Exact dimer ground states of a spin-½ chain with one dimer per cell

Each cell n ∈ ℤ has spins aₙ and bₙ of length ½ (ħ = 1), in that order. With Tₙ = aₙ + bₙ,

H = D + λV, D = Σₙ 0.5 Tₙ², V = Σₙ [bₙ·Tₙ₊₂ − bₙ·Tₙ₊₁].

Singlets on these dimers have energy 0. Bracket the range −λ₋ ≤ λ ≤ λ₊ in which no state is lower.

Bounds are rounded outwards (lower ones down, upper ones up). Percentages come from the printed bounds.

If C is a spin, or a sum of spins, outside a dimer of total spin T, and has length at most ℓ, then −r T²/2 ≤ C·T ≤ ℓ T²/2, with r = 1 for ℓ = ½ and ℓ + 1 otherwise, the triplet being the worst case. H ≥ 0 as long as each dimer's term in D pays for its terms in λV.

For λ > 0, the terms of V, grouped by dimer, obey bₙ₋₂·Tₙ − bₙ₋₁·Tₙ ≥ −(1 + 1/2) Tₙ²/2, so λ₊ ≥ 2/3.

Any state with ⟨λV⟩ < 0 wins once |λ| > ⟨D⟩/|⟨V⟩|. Trial states that gained little or nothing are left out. As a product state that repeats every cell, couple b₁ with a₃ to a singlet, so that ⟨b₁·a₃⟩ = −3/4. Per cell this has ⟨D⟩ = 3/4 and ⟨V⟩ = −3/4, so λ₊ ≤ 1. The best state of a finite run, with singlets elsewhere, gives λ₊ ≤ 0.9963 on a₁…b₅ (total spin 1) and 0.9522 on a₁…b₆ (0). Matrix-product states of bond dimension χ give λ₊ ≤ 0.50547/0.55478 ≤ 0.9112 (χ = 4), 0.42919/0.50477 ≤ 0.8503 (χ = 8) and 0.41307/0.49092 ≤ 0.8415 (χ = 16). Sharing each term among its copies in a cluster, equally or optimally, gives these lower bounds on λ₊:

best cluster tried of each length | equal shares | optimized | short of 0.8415 by | time
b₁…b₃ | 0.466 | 0.716 | 15% | 0.03 s
a₁…b₃ | 0.470 | 0.716 | 15% | 0.03 s
b₁…b₄ | 0.597 | 0.737 | 12% | 0.04 s
a₁…b₄ | 0.615 | 0.738 | 12% | 0.06 s
b₁…b₅ | 0.658 | 0.759 | 9.8% | 0.1 s
a₁…b₅ | 0.643 | 0.761 | 9.6% | 0.3 s
b₁…b₆ | 0.693 | 0.789 | 6.2% | 0.9 s
b₁…a₇ | 0.693 | 0.789 | 6.2% | 4 s

So 0.789 ≤ λ₊ ≤ 0.8415. The lower bound comes from the row b₁…b₆, and the upper from the state with χ = 16, by separate certificates that are not printed.

For λ < 0, the terms of −V, grouped by dimer, obey bₙ₋₁·Tₙ − bₙ₋₂·Tₙ ≥ −(1 + 1/2) Tₙ²/2, so λ₋ ≥ 2/3. H is also the sum of the translates of

0.2 T₂² + 0.3 T₃² + λ[b₁·T₃ − 0.5 b₁·T₂ − 0.5 b₂·T₃],

which on b₁…b₃ first turns negative at |λ| = 0.7317 for total spin ½ and 0.8000 for 3/2 (and no sooner for any other), so λ₋ ≥ 0.731.

As a product state that repeats every cell, couple b₁ with a₂ to a singlet, so that ⟨b₁·a₂⟩ = −3/4. Per cell this has ⟨D⟩ = 3/4 and ⟨V⟩ = 3/4, so λ₋ ≤ 1. Finite runs give λ₋ ≤ 0.9217 on a₁…b₄ (total spin 0), 0.8924 on a₁…b₅ (0) and 0.8669 on a₁…b₆ (0). Matrix-product states give λ₋ ≤ 0.9618/1.1861 ≤ 0.8109 (χ = 4), 0.9197/1.1653 ≤ 0.7893 (χ = 8) and 0.9162/1.1620 ≤ 0.7885 (χ = 16). The shares printed above for b₁…b₃ are rounded, so its optimized bound below is higher. Clusters give these lower bounds on λ₋:

best cluster tried of each length | equal shares | optimized | short of 0.7885 by | time
b₁…b₃ | 0.7239 | 0.732 | 7.2% | 0.02 s
b₁…a₄ | 0.7239 | 0.732 | 7.2% | 0.02 s
b₁…b₄ | 0.717 | 0.754 | 4.4% | 0.03 s
b₁…a₅ | 0.717 | 0.754 | 4.4% | 0.04 s
b₁…b₅ | 0.755 | 0.767 | 2.7% | 0.06 s
b₁…a₆ | 0.755 | 0.767 | 2.7% | 0.2 s
b₁…b₆ | 0.761 | 0.773 | 2.0% | 0.8 s
b₁…a₇ | 0.761 | 0.773 | 2.0% | 4 s

So 0.773 ≤ λ₋ ≤ 0.7885. The lower bound comes from the row b₁…b₆, and the upper from the state with χ = 16, by separate certificates that are not printed.